The hyperfine ground state of a trapped electron with 110 nuclei

A spin 1/2, S₁, has H = Σ A S₁·I (model values, MHz) with 6 × ³⁵Cl (I = 3/2, A = 60), 8 × ³⁵Cl (I = 3/2, A = 50), 12 × ²³Na (I = 3/2, A = 40), 12 × ³⁵Cl (I = 3/2, A = 30), 24 × ³⁵Cl (I = 3/2, A = 15), 24 × ¹⁹F (I = 1/2, A = 2) and 24 × ³⁹K (I = 3/2, A = 1). Bound the lowest energy E₀.

Bounds are rounded outwards (lower ones down, upper ones up), term by term in the sums for δ. Errors come from the printed bounds.

E₀ is at least the sum of the minima of H's parts, and for spins a ≤ b a dot product lies between −a(b+1) and ab. Nucleus by nucleus, E₀ ≥ −6×60×(1/2)×(3/2 + 1) − 8×50×(1/2)×(3/2 + 1) − 12×40×(1/2)×(3/2 + 1) − 12×30×(1/2)×(3/2 + 1) − 24×15×(1/2)×(3/2 + 1) − 24×2×(1/2)×(1/2 + 1) − 24×1×(1/2)×(3/2 + 1) = −2516.

Call the groups' total spins S₂ to S₈. A star of bonds has no sign problem, so by Perron–Frobenius the ground state has each at its largest size, K = 6×3/2 = 9 for S₂, 8×3/2 = 12 for S₃, 12×3/2 = 18 for S₄, 12×3/2 = 18 for S₅, 24×3/2 = 36 for S₆, 24×1/2 = 12 for S₇ and 24×3/2 = 36 for S₈. Lieb–Mattis gives its total spin, S = |9 + 12 + 18 + 18 + 36 + 12 + 36 − 1/2| = 281/2. The collinear state gives E₀ ≤ −(1/2)×(60×9 + 50×12 + 40×18 + 30×18 + 15×36 + 2×12 + 1×36) = −1500, and group by group E₀ ≥ −60×(1/2)×(9 + 1) − 50×(1/2)×(12 + 1) − 40×(1/2)×(18 + 1) − 30×(1/2)×(18 + 1) − 15×(1/2)×(36 + 1) − 2×(1/2)×(12 + 1) − 1×(1/2)×(36 + 1) = −1599.

Slice the couplings into nested layers, each with one coupling to a sum of spins S(…):
  10 S₁·S₂ ≥ −10×(1/2)×(9 + 1) = −50
  10 S₁·S(2,3) ≥ −10×(1/2)×(21 + 1) = −110
  10 S₁·S(2,3,4) ≥ −10×(1/2)×(39 + 1) = −200
  15 S₁·S(2,3,4,5) ≥ −15×(1/2)×(57 + 1) = −435
  13 S₁·S(2…6) ≥ −13×(1/2)×(93 + 1) = −611
  S₁·S(2…7) ≥ −1×(1/2)×(105 + 1) = −53
  S₁·S(2…8) ≥ −1×(1/2)×(141 + 1) = −71
So E₀ ≥ −1530.

For spin 1/2 and A > 0 the ground state has every group up and the central spin down, mixed with single flip-flops. Its energy is −ΣAK/2 − δ, where the secular equation reads δ = Σ A²K/(2ΣAK + 2δ − A). Here 2ΣAK = 6000 and A²K = 60²×9 = 32400, 50²×12 = 30000, 40²×18 = 28800, 30²×18 = 16200, 15²×36 = 8100, 2²×12 = 48, 1²×36 = 36. The right side falls with δ, so upper and lower bounds alternate, starting from half the largest A:
  δ ≤ 30 gives δ ≥ 32400/6000 + 30000/6010 + 28800/6020 + 16200/6030 + 8100/6045 + 48/6058 + 36/6059 ≥ 5.4 + 4.99 + 4.78 + 2.68 + 1.33 + 0.007 + 0.005 = 19.192
  δ ≥ 19.192 gives δ ≤ 32400/5978.384 + 30000/5988.384 + 28800/5998.384 + 16200/6008.384 + 8100/6023.384 + 48/6036.384 + 36/6037.384 ≤ 5.42 + 5.01 + 4.81 + 2.7 + 1.35 + 0.008 + 0.006 = 19.304
So E₀ ≥ −(6000/4 + 19.304) = −1519.304, and E₀ ≤ −1519.192.

From above, couple spins of sizes a and b to c (a ⊗ b → c), step by step. In a coupled state Sᵢ acts as gᵢS(X) (projection theorem), with g = 1 at first. Joining X to Y adds the energy G times the product S(X)·S(Y), where G = Σ A gᵢgⱼ over the bonds between them:
  Align S(2,3,4,5) to 57: g = 3/19 for spin 9, 4/19 for spin 12 and 6/19 for spin 18.
  Align S(6,7,8) to 84: g = 1/7 for spin 12 and 3/7 for spin 36.
  S₁ with S(2,3,4,5), 1/2 ⊗ 57 → 113/2: product (3248.75 − 0.75 − 3306)/2 = −29, G = 60×(3/19) + 50×(4/19) + 40×(6/19) + 30×(6/19) = 800/19, energy −23200/19; g scales by (0.75 − 29)/3248.75 = −1/115 and 116/115.
  S(1…5) with S(6,7,8), 113/2 ⊗ 84 → 281/2: product (19880.75 − 3248.75 − 7140)/2 = 4746, G = 15×(−1/115)×(3/7) + 2×(−1/115)×(1/7) + 1×(−1/115)×(3/7) = −10/161, energy −6780/23.
So E₀ ≤ −23200/19 − 6780/23 < −1515.8, with S = 281/2.

Diagonalizing 8 states certifies −1519.285 ≤ E₀ ≤ −1519.284 MHz. Measured from the upper end, and relative to the 19.284 that it gains below the collinear state, the errors are 5169% for nuclei, 413% for groups, 56% for layers, 0.10% for δ's lower bound on E₀ and 18% for the coupled state. At total Sᶻ = 281/2, ⟨Sᶻ⟩ ≈ −0.494 for S₁, 8.998 for S₂, 11.998 for S₃, 17.998 for S₄, 17.999 for S₅, 36.000 for S₆, 12.000 for S₇ and 36.000 for S₈, which add up to it apart from rounding.